Concavity in a coupling for the quantum dimer model on a graph of eight sites and 13 bonds

The bonds ⟨ij⟩ are 1–2, 1–3, 2–3, 2–4, 3–4, 3–5, 3–6, 4–6, 5–6, 5–7, 5–8, 6–8, 7–8. The states are the coverings of all sites by disjoint bonds. Each way of re-pairing two dimers has amplitude −t, and adds v to the energy of the covering that allows it. Bound the lowest eigenvalue E(v) over the whole range given, and at its midpoint the ground-state mean O of dH/dv, which is the number of possible re-pairings.
  (a) t = 2; 0 ≤ v ≤ 6
  (b) t = 3; 4 ≤ v ≤ 6
  (c) t = 1; 0 ≤ v ≤ 6
  (d) t = 1; −5 ≤ v ≤ −3

Bounds are rounded outwards (lower ones down, upper ones up). Percentages come from the rounded numbers as printed.

(a) No off-diagonal element is positive, so by Perron–Frobenius some ground state is nonnegative and has every symmetry. The amplitudes are ψ₁ on [1–2 3–4 5–6 7–8], ψ₂ on [1–2 3–4 5–7 6–8], ψ₃ on [1–2 3–5 4–6 7–8], ψ₄ on [1–3 2–4 5–6 7–8], ψ₅ on [1–3 2–4 5–7 6–8]. On the amplitudes, H acts as
  (Hψ)₁ = 3vψ₁ − 2ψ₂ − 2ψ₃ − 2ψ₄
  (Hψ)₂ = −2ψ₁ + 2vψ₂ − 2ψ₅
  (Hψ)₃ = −2ψ₁ + vψ₃
  (Hψ)₄ = −2ψ₁ + 2vψ₄ − 2ψ₅
  (Hψ)₅ = −2ψ₂ − 2ψ₄ + 2vψ₅

For any positive ψ, the lowest level is a weighted average of the entry-by-entry ratios Hψ/ψ, as the overlap of ψ with that nonnegative ground state shows. So the least ratio is a lower bound (Barta). Barta's bound at the two ends:
  at v = 0, ψ = (36, 30, 17, 30, 28) gives Hψ = (−154, −128, −72, −128, −120) and E ≥ −30/7 ≥ −4.29
  at v = 6, ψ = (7, 3, 37, 3, 2) gives Hψ = (40, 18, 208, 18, 12) and E ≥ 208/37 ≥ 5.62
A minimum of linear functions is concave, so in between E lies above the chord through these bounds: E ≥ −4.29 + 1.651v, with its left end kept and its slope rounded down.

The trial state (8, 7, 14, 7, 7) gives
  E ≤ [−448 − 210 − 224 − 210 − 196 + (192 + 98 + 196 + 98 + 98)v]/(64 + 49 + 196 + 49 + 49) = (−1288 + 682v)/407,
so 0.663 ≤ E(3) ≤ 1.87. The midpoint's ground state is a trial state at both ends, so E(midpoint ± s) ≤ E(midpoint) ± sO. Thus (5.62 − 1.87)/3 ≤ O ≤ (1.87 + 4.29)/3, or 1.250 ≤ O ≤ 2.054. Numerically (uncertified) E(3) ≈ 1.861 and O ≈ 1.679, so the range is 48% of |O|.

(b) Now
  (Hψ)₁ = 3vψ₁ − 3ψ₂ − 3ψ₃ − 3ψ₄
  (Hψ)₂ = −3ψ₁ + 2vψ₂ − 3ψ₅
  (Hψ)₃ = −3ψ₁ + vψ₃
  (Hψ)₄ = −3ψ₁ + 2vψ₄ − 3ψ₅
  (Hψ)₅ = −3ψ₂ − 3ψ₄ + 2vψ₅

Barta's bound at the two ends:
  at v = 4, ψ = (30, 29, 43, 29, 29) gives Hψ = (57, 55, 82, 55, 58) and E ≥ 55/29 ≥ 1.89
  at v = 6, ψ = (13, 9, 38, 9, 8) gives Hψ = (66, 45, 189, 45, 42) and E ≥ 189/38 ≥ 4.97
The chord gives E ≥ −4.27 + 1.54v.

The trial state (6, 5, 13, 5, 5) gives
  E ≤ [−414 − 165 − 234 − 165 − 150 + (108 + 50 + 169 + 50 + 50)v]/(36 + 25 + 169 + 25 + 25) = (−1128 + 427v)/280,
so 3.430 ≤ E(5) ≤ 3.6. The ends then give (4.97 − 3.6) ≤ O ≤ (3.6 − 1.89), or 1.370 ≤ O ≤ 1.710. Numerically E(5) ≈ 3.594 and O ≈ 1.530, so the range is 22% of |O|.

(c) Now
  (Hψ)₁ = 3vψ₁ − ψ₂ − ψ₃ − ψ₄
  (Hψ)₂ = −ψ₁ + 2vψ₂ − ψ₅
  (Hψ)₃ = −ψ₁ + vψ₃
  (Hψ)₄ = −ψ₁ + 2vψ₄ − ψ₅
  (Hψ)₅ = −ψ₂ − ψ₄ + 2vψ₅

Barta's bound at the two ends:
  at v = 0, ψ = (36, 30, 17, 30, 28) gives Hψ = (−77, −64, −36, −64, −60) and E ≥ −15/7 ≥ −2.15
  at v = 6, ψ = (5, 1, 58, 1, 1) gives Hψ = (30, 6, 343, 6, 10) and E ≥ 343/58 ≥ 5.91
The chord gives E ≥ −2.15 + 1.343v, with its left end kept and its slope rounded down.

The trial state (3, 1, 15, 1, 1) gives
  E ≤ [−51 − 4 − 45 − 4 − 2 + (27 + 2 + 225 + 2 + 2)v]/(9 + 1 + 225 + 1 + 1) = (−106 + 258v)/237,
so 1.879 ≤ E(3) ≤ 2.82. The ends then give (5.91 − 2.82)/3 ≤ O ≤ (2.82 + 2.15)/3, or 1.030 ≤ O ≤ 1.657. Numerically E(3) ≈ 2.815 and O ≈ 1.077, so the range is 58% of |O|.

(d) Now
  (Hψ)₁ = 3vψ₁ − ψ₂ − ψ₃ − ψ₄
  (Hψ)₂ = −ψ₁ + 2vψ₂ − ψ₅
  (Hψ)₃ = −ψ₁ + vψ₃
  (Hψ)₄ = −ψ₁ + 2vψ₄ − ψ₅
  (Hψ)₅ = −ψ₂ − ψ₄ + 2vψ₅

Barta's bound at the two ends:
  at v = −5, ψ = (10, 2, 1, 2, 1) gives Hψ = (−155, −31, −15, −31, −14) and E ≥ −31/2 = −15.5
  at v = −3, ψ = (54, 17, 8, 17, 9) gives Hψ = (−528, −165, −78, −165, −88) and E ≥ −88/9 ≥ −9.78
The chord gives E ≥ −1.2 + 2.86v.

The trial state (8, 2, 1, 2, 1) gives
  E ≤ [−40 − 18 − 8 − 18 − 4 + (192 + 8 + 1 + 8 + 2)v]/(64 + 4 + 1 + 4 + 1) = (−88 + 211v)/74,
so −12.640 ≤ E(−4) ≤ −12.59. The ends then give (−9.78 + 12.59) ≤ O ≤ (−12.59 + 15.5), or 2.810 ≤ O ≤ 2.910. Numerically E(−4) ≈ −12.597 and O ≈ 2.865, so the range is 3.5% of |O|.